Lowest level of a quantum-well structure with 500 meV barriers

In this cross-section the outer rectangles reach to infinity. The inner columns are 3, 6 and 3 nm wide, and the inner rows, from the top, 4 and 6 nm high.

  1   [2]   3   [4]   5
  6   [7]  [8]  [9]  10
[11] [12] [13] [14]  15
 16   17   18   19   20

Brackets mark the well material, with V = 0 and effective mass m = 0.04. Elsewhere V = 500 meV and m = 0.08. Bound the lowest level E of −∇·c∇ + V in the plane, where c = (38.1/m) meV·nm², and its binding energy below the continuum of the quantum wells. Then bound the probabilities of some well-occupied rectangles.

Bounds, including those on the binding energy and probabilities, are rounded outwards (lower ones down, upper ones up). Gaps, binding energies and the probabilities' ranges come from the printed bounds.

In meV and nm, c = 952.5 in the well and 476.3 outside. Motion along any one column or row costs at least that line's one-dimensional lowest level ε.

line | well widths | ε ≥
column 1, 6, 11, 16 | 6 nm | 97.8
column 2, 7, 12, 17 | unbounded | 0
column 3, 8, 13, 18 | 10 nm | 49
column 4, 9, 14, 19 | unbounded | 0
column 5, 10, 15, 20 | no well | 500
row 1, 2, 3, 4, 5 | 3 nm and 3 nm | 205.8
row 6, 7, 8, 9, 10 | 12 nm | 37.3
row 11, 12, 13, 14, 15 | unbounded | 0
row 16, 17, 18, 19, 20 | no well | 500

The outermost lines put the continuum's edge between 97.868 and 97.869. With ε as the potential along the other axis, and the smaller c throughout, the adiabatic bound is E ≥ 49.1 by columns and 41.5 by rows. Hard walls around a 12×10 nm rectangle give E ≤ 952.5×61π²/3600 ≤ 159.3, too high to show binding.

Hersch's method gives each shared border its own number p, and adds p∫ψ² over that border to the energy on one side and −p∫ψ² on the other, which changes nothing in total. Each rectangle then separates into intervals with these Robin coefficients at their ends (c∂ψ/∂n + pψ = 0), and E is at least the lowest rectangle's level. The table gives each interval's two coefficients and its ground state, with rounded constants and coordinates measured within the rectangle, and adds up the exact levels, each rounded down.

rectangle | x ends: ground state | y ends: ground state | level ≥
1 | (open, −448): exp(0.941x) | (−34, open): exp(−0.0714y) | 500 − 421.5 − 2.5 = 76.0
2 | (448, 166): cos(0.415x − 0.85) | (−292, open): exp(−0.307y) | 164.1 − 89.6 = 74.5
3 | (−166, −152): cosh(0.402(6−x) − 1.1) | (−408, open): exp(−0.857y) | 500 − 76.8 − 349.6 = 73.6
4 | (152, 436): cos(0.406x − 0.37) | (−282, open): exp(−0.296y) | 157.2 − 83.5 = 73.7
5 | (−436, open): exp(−0.915x) | (−106, open): exp(−0.223y) | 500 − 399.2 − 23.6 = 77.2
6 | (open, −302): exp(0.634x) | (−332, 34): cosh(0.701(4−y) + 0.10) | 500 − 191.6 − 234.3 = 74.1
7 | (302, −50): cos(0.237x − 0.93) | (−84, 292): sin(0.146(4−y) + 0.44) | 53.4 + 20.2 = 73.6
8 | (50, 128): cos(0.165x − 0.31) | (−42, 408): sin(0.224(4−y) + 0.48) | 25.9 + 47.6 = 73.5
9 | (−128, 456): sin(0.193(3−x) + 0.38) | (−34, 282): cos(0.200y + 0.18) | 35.5 + 38.1 = 73.6
10 | (−456, open): exp(−0.957x) | (−22, 106): cos(0.165y + 0.27) | 500 − 436.7 + 12.9 = 76.2
11 | (open, −122): exp(0.128x) | (448, 332): sin(0.307y + 0.58) | −15.7 + 89.7 = 74.0
12 | (122, −46): cos(0.137x − 0.75) | (454, 84): sin(0.242y + 0.47) | 17.9 + 55.7 = 73.6
13 | (46, 142): cos(0.168x − 0.28) | (456, 42): sin(0.222y + 0.43) | 26.8 + 46.9 = 73.7
14 | (−142, 464): sin(0.173(3−x) + 0.34) | (462, 34): sin(0.218y + 0.42) | 28.3 + 45.3 = 73.6
15 | (−464, open): exp(−0.974x) | (310, 22): sin(0.236y + 0.35) | 500 − 452.1 + 26.5 = 74.4
16 | (open, −46): exp(0.0966x) | (open, −448): exp(0.941y) | 500 − 4.5 − 421.5 = 74.0
17 | (46, −16): cos(0.129x − 0.64) | (open, −454): exp(0.953y) | 500 + 7.9 − 432.8 = 75.1
18 | (16, 68): cos(0.158x − 0.21) | (open, −456): exp(0.957y) | 500 + 11.8 − 436.7 = 75.1
19 | (−68, 326): sin(0.230(3−x) + 0.32) | (open, −462): exp(0.970y) | 500 + 25.2 − 448.2 = 77.0
20 | (−326, open): exp(−0.685x) | (open, −310): exp(0.651y) | 500 − 223.2 − 201.8 = 75.0

Hence E ≥ 73.5, set by rectangle 8. Subdividing tightens this. Each row below uses the optimal p on its grid for the lower bound, and Rayleigh–Ritz with piecewise biquadratic functions for the upper one. Those end in exponential tails.

parts per inner side | per open side | numbers p | lower | upper | gap/binding | time
1 | 1 | 31 | 73.82 | 80.65 | 31% | 9 ms
2 | 2 | 142 | 75.07 | 76.00 | 4.2% | 30 ms
4 | 4 | 604 | 75.43 | 75.67 | 1.1% | 70 ms
8 | 8 | 2488 | 75.560 | 75.614 | 0.24% | 0.4 s
16 | 17 | 10676 | 75.595 | 75.609 | 0.063% | 3.2 s

It binds by 22.259 to 22.274 meV (the table divides by the first), where the adiabatic bound allows 48.8 and the certificate 24.4.

Add a potential ±v where the ground state has probability P. As a trial state it gives E(±v) ≤ E ± vP, so with E ≤ 75.609, Hersch's lower bounds on E(+v) and E(−v) confine P.

place | v | E(+v) ≥ | E(−v) ≥ | proved range of P | best trial state
13 | 5 | 77.236 | 73.831 | 32.5% to 35.6% | 34.1%
8 | 5 | 76.486 | 74.602 | 17.5% to 20.2% | 18.8%
12 | 5 | 76.248 | 74.850 | 12.7% to 15.2% | 14.0%
11 | 5 | 76.070 | 74.973 | 9.2% to 12.8% | 10.9%
the barrier | 5 | 75.775 | 75.342 | 3.3% to 5.4% | 4.3%